One electron on the bare nuclei of CH₄OP₂ (SMILES O=C(P)P)

The 8 nuclei of CH₄OP₂ are fixed by this idealized Z-matrix, in bohr and degrees:
O1
C2 O1 2.3
P3 C2 3.4 O1 119
P4 C2 3.4 O1 119 P3 180
H5 P3 2.65 C2 97 O1 −10
H6 P3 2.65 C2 98 O1 −110
H7 P4 2.65 C2 97 O1 −10
H8 P4 2.65 C2 98 O1 −110
One nonrelativistic electron in ℝ³ has H = −½Δ − Σ Zᵢ/rᵢ in atomic units. We enclose the deepest levels of this ion, CH₄OP₂⁴⁷⁺.

Bounds are rounded outwards (lower ones down, upper ones up). Percentages come from the printed numbers.

Near a nucleus Z, the other 7 attract by Φ + U₁ + U₂ + …, where the multipole Uₗ has the angular mean square (Mₗrˡ)²/(2l+1), so M₁ is the field. Its 1s level should be near e = −Z²/2 − Φ. Distances are shown rounded, but all sums use them unrounded.
O1: Φ = 6/2.3 + 2×15/4.94 + 2×1/4.89 + 2×1/6.20 ≈ 9.409, so e ≈ −41.409. The fields, 1.1 from C2, 0.61 from P3, 0.61 from P4, 0.042 from H5 and 3 more, combine to M₁ = 2.19; M₂ = 0.612 and M₃ = 0.219.
P3 and P4: Φ = 8/4.94 + 6/3.4 + 15/5.95 + 2×1/2.65 + 1/7.79 + 1/6.41 ≈ 6.944, so e ≈ −119.444. The fields at P3, 0.52 from C2, 0.42 from P4, 0.33 from O1, 0.14 from H5 and 3 more, combine to M₁ = 1.19; M₂ = 0.205 and M₃ = 0.072.

Cutting space into disjoint balls and their exterior, with Neumann conditions, lowers every level. For a nucleus alone in a ball of radius d, the slopes of hydrogen's regular s and p solutions at Zd give floors, in units of Z²: P (d = 1) has its first two levels above −0.501×225 and −0.126×225; O (d = 0.7) has its first two levels above −0.503×64 and −0.181×64; C (d = 0.7) has no level under −0.522×36; H (d = 0.6) has no level under −2.557. In P3's ball the others attract by at most Σ Z/(distance − 1) ≈ 8/3.94 + 6/2.4 + 15/4.95 + 2×1/1.65 + 1/6.79 + 1/5.41, which rounds up to 9.2. The exterior's potential is harmonic, so it is lowest on some ball's surface. For each ball, here are that attraction, the floors under its first two levels, and the floor under the potential on its surface.
ball | others | first | second | surface
O1 | 11.7 | −43.9 | −23.3 | −23.2
C2 | 17.2 | −36.0 | – | −25.8
P3, P4 | 9.2 | −122.0 | −37.6 | −24.2
H5 (the worst H) | 13.4 | −16.0 | – | −15.1
So at most 3 levels lie under ρ = −37.6, set by P3's second level, and the ground energy is at least −122, against −1152 for the united atom. The balls tried give no ρ a full hartree above the 1s levels of C, so those aren't enclosed.

With that count, Temple's lower bound lies about σ²/(−37.6 − e) under the energy of a trial function with variance σ². A plain 1s has σ² ≈ M₁²/Z² + 9M₂²/2Z⁴ + 45M₃²/Z⁶. The factor 1 + Σ Uₗ(1/(lZ²) + r/((l+1)Z)), over l ≤ L, cancels those multipoles and gains about 9M₁²/4Z⁴ + 15M₂²/2Z⁶ + 525M₃²/8Z⁸.
O1: σ² ≈ 2.19²/64 + 0.612²/910 + 0.219²/5825 ≈ 0.075, and with every remainder bounded it is at most 0.076, costing 0.076/3.81 = 0.020. Polarizing gains 0.0026 + 1.1×10⁻⁵ + 1.9×10⁻⁷, and leaves σ² ≤ 0.00067, 6.9×10⁻⁵, 5.6×10⁻⁵ for L = 1, 2, 3.
P3 and P4: σ² ≈ 1.19²/225 + 0.205²/11250 + 0.072²/253125 ≈ 0.0063, and with every remainder bounded it is at most 0.0064, costing 0.0064/81.8 = 7.8×10⁻⁵. Polarizing gains 6.3×10⁻⁵ + 2.8×10⁻⁸ + 1.3×10⁻¹⁰, and leaves σ² ≤ 4.2×10⁻⁶, 5.2×10⁻⁸, 3.0×10⁻⁸ for L = 1, 2, 3.

Lehmann's method treats the 3 functions together: if (H−λ)(H−ρ) is negative on the span of m of them, m levels lie between λ and ρ. Terms between sites are bounded by Cauchy–Schwarz. This and Ritz's upper bounds take 0.3 s of interval arithmetic. The table has each level's enclosure without polarization, its widths before rounding as L grows, and the best enclosure.
level | near | L=0 | widths at L=1, 2, 3 | best | width/Φ
1 | P3/P4 | [−119.444514, −119.444435] | 5×10⁻⁸, 6×10⁻¹⁰, 3×10⁻¹⁰ | [−119.444498976, −119.444498975] | 1×10⁻⁸%
2 | P3/P4 | [−119.444514, −119.444435] | 5×10⁻⁸, 6×10⁻¹⁰, 3×10⁻¹⁰ | [−119.444498976, −119.444498975] | 1×10⁻⁸%
3 | O1 | [−41.430, −41.409] | 0.0002, 2×10⁻⁵, 1×10⁻⁵ | [−41.41209, −41.41207] | 0.0002%

P3 and P4, 5.95 apart, have an element of H − e of at most 2×10⁻¹⁶ between their functions. Levels 1 and 2 aren't resolved, and differ by at most 1.0×10⁻⁹. To more digits O1's e is in [−41.4094267, −41.4094266], so level 3 lies between 0.00264 and 0.00267 below it. The balls' −122 was 2.1% too low.